Bounds on the spin states of a ligand-bridged pair of ions of spin 1/2 and 3/2, with a hole

The cluster has five orbitals and five electrons, with model parameters in eV:
- ion A: orbital d₁ at ε = −2; U = 6
- ligand L: orbital p at ε = 0; no interaction
- ion B: orbitals d₁, d₂ and d₃ at ε = −10; U = 6, J = 1
Each atom has Σ εᵢnᵢ + U Σ nᵢ↑nᵢ↓, plus Kanamori's (U − 5J/2)nᵢnⱼ − 2J Sᵢ·Sⱼ + J(c†ᵢ↑c†ᵢ↓cⱼ↓cⱼ↑ + h.c.) for each pair of its orbitals. The hopping −t Σσ (c†ᵢσ cⱼσ + h.c.) has t = 1.2 for A(d₁)–L(p) and B(d₁)–L(p).

E(S) is this finite model's lowest energy with total spin S, measured from −23 eV, the rounded minimum without hopping. Which spin is lowest, and how much of the Hilbert space does a proof need?

Bounds are rounded outwards (lower ones down, upper ones up, after a tiny safety margin that can shift even round values). Differences and percentages come from the printed numbers.

Write n(s) for an atom with n electrons and spin s. The atomic multiplets used below are
- A: 0(0) at 0; 1(1/2) at −2; 2(0) at 2
- L: 0 for any filling
- B: 2(1) at −17; 2(0) at −15; 3(3/2) at −21; 3(1/2) at −18; 4(1) at −17; 4(0) at −15

Sort the states of spin S into classes by the multiplet on each atom. If a state's parts have lengths xₖ, then ⟨H⟩ ≥ Σ fₖxₖ² − 2Σ τₖₗxₖxₗ, where fₖ is class k's atomic energy and τₖₗ, for l < k, is the norm of the hopping between two classes. So this comparison matrix's lowest eigenvalue bounds E(S) from below. H also conserves the parity of the electron count in each of {A(d₁), L(p), B(d₁)}, B(d₂) and B(d₃), so each parity sector can have its own matrix, and E(S) is at least the least of their bounds. Numerically a lowest state lies in (odd, odd, odd) for S = 1/2, 3/2 and 5/2. There the matrix has 12 classes for S = 1/2, eight classes for S = 3/2 and one class for S = 5/2.

class | A L B | f | τ to earlier rows, S = 1/2 | τ to earlier rows, S = 3/2 | τ to earlier rows, S = 5/2 | x² at the bound, S = 3/2 | true weight
1 | 1(1/2) 1(1/2) 3(3/2) | 0 | – | – | – | 0.684 | 0.696
2 | 0(0) 2(0) 3(3/2) | 2 | no such state | 1.70 to 1 | no such state | 0.142 | 0.152
3 | 1(1/2) 1(1/2) 3(1/2) | 3 | – | – | no such state | 0.007 | 0.006
4 | 1(1/2) 0(0) 4(1) | 4 | 1.39 to 1, 0.980 to 3 | 1.39 to 1, 0.980 to 3 | no such state | 0.050 | 0.038
5 | 1(1/2) 2(0) 2(1) | 4 | 1.39 to 1, 0.980 to 3 | 1.39 to 1, 0.980 to 3 | no such state | 0.046 | 0.036
6 | 2(0) 0(0) 3(3/2) | 4 | no such state | 1.70 to 1 | no such state | 0.060 | 0.061
7 | 0(0) 2(0) 3(1/2) | 5 | 1.70 to 3 | no such state | no such state | – | –
8 | 0(0) 1(1/2) 4(1) | 6 | 1.20 to 4, 1.20 to 7 | 1.20 to 2, 1.20 to 4 | no such state | 0.008 | 0.008
9 | 1(1/2) 0(0) 4(0) | 6 | 1.70 to 3 | no such state | no such state | – | –
10 | 1(1/2) 2(0) 2(0) | 6 | 1.70 to 3 | no such state | no such state | – | –
11 | 2(0) 0(0) 3(1/2) | 7 | 1.70 to 3 | no such state | no such state | – | –
12 | 0(0) 1(1/2) 4(0) | 8 | 1.20 to 7, 1.20 to 9 | no such state | no such state | – | –
13 | 2(0) 1(1/2) 2(1) | 8 | 1.20 to 5, 1.20 to 11 | 1.20 to 5, 1.20 to 6 | no such state | 0.003 | 0.003
14 | 2(0) 1(1/2) 2(0) | 10 | 1.20 to 10, 1.20 to 11 | no such state | no such state | – | –

With their entries unrounded, the matrices' lowest eigenvalues are at least −0.996, −2.010 and −0.001. Next, keep all states below a cut in f. Alone they give an upper bound. Keeping their coupling to the rest, whose own block is replaced by floors from its comparison matrix, gives a lower bound. For S = 3/2 the cuts keep 2, 3, 18 and 24 of 24 states. The last row is a verified diagonalization, and the others took 0.2 s in all.

method | E(1/2) | E(3/2) | E(5/2)
classes by charge alone | ≥ −1.862 | ≥ −2.208 | ≥ −0.001
classes by multiplet | ≥ −1.105 | ≥ −2.030 | ≥ −0.001
classes by multiplet and parity | ≥ −0.996 | ≥ −2.010 | ≥ −0.001
cut at 1 eV | [−0.996, 0.001] | [−2.010, 0.001] | [−0.001, 0.001]
cut at 3 eV | [−0.996, 0.001] | [−2.010, −0.969] | [−0.001, 0.001]
cut at 6 eV | [−0.948, −0.885] | [−1.759, −1.669] | [−0.001, 0.001]
cut at 10 eV | [−0.937, −0.936] | [−1.759, −1.758] | [−0.001, 0.001]
all states | [−0.9367, −0.9366] | [−1.7584, −1.7583] | [−0.0001, 0.0001]

For S = 3/2 the multiplet bound in the sector shown misses the last row's upper end by 0.2517 eV, or 14% of |E(3/2)|, which measures the gain from hopping. Making the true state's couplings between classes all negative changes nothing, so the slack comes from its parts not attaining the norms and floors. The ground state is a quartet, and the doublet is 821.6 to 821.8 meV higher. Given its upper bound, the rows down to classes by multiplet already exclude the other spins shown.

With every hopping scaled, the bound by multiplet and parity and a numerical eigenvector give these brackets.

factor | E(1/2) | E(3/2) | E(5/2) | width/|E(3/2)|
0.25 | [−0.05992, −0.05989] | [−0.185, −0.156] | [−0.00001, 0.00001] | 19%
0.5 | [−0.23945, −0.23844] | [−0.656, −0.562] | [−0.00001, 0.00001] | 17%
1.5 | [−2.430, −2.031] | [−3.595, −3.185] | [−0.00001, 0.00001] | 13%
2 | [−4.299, −3.391] | [−5.276, −4.716] | [−0.00001, 0.00001] | 12%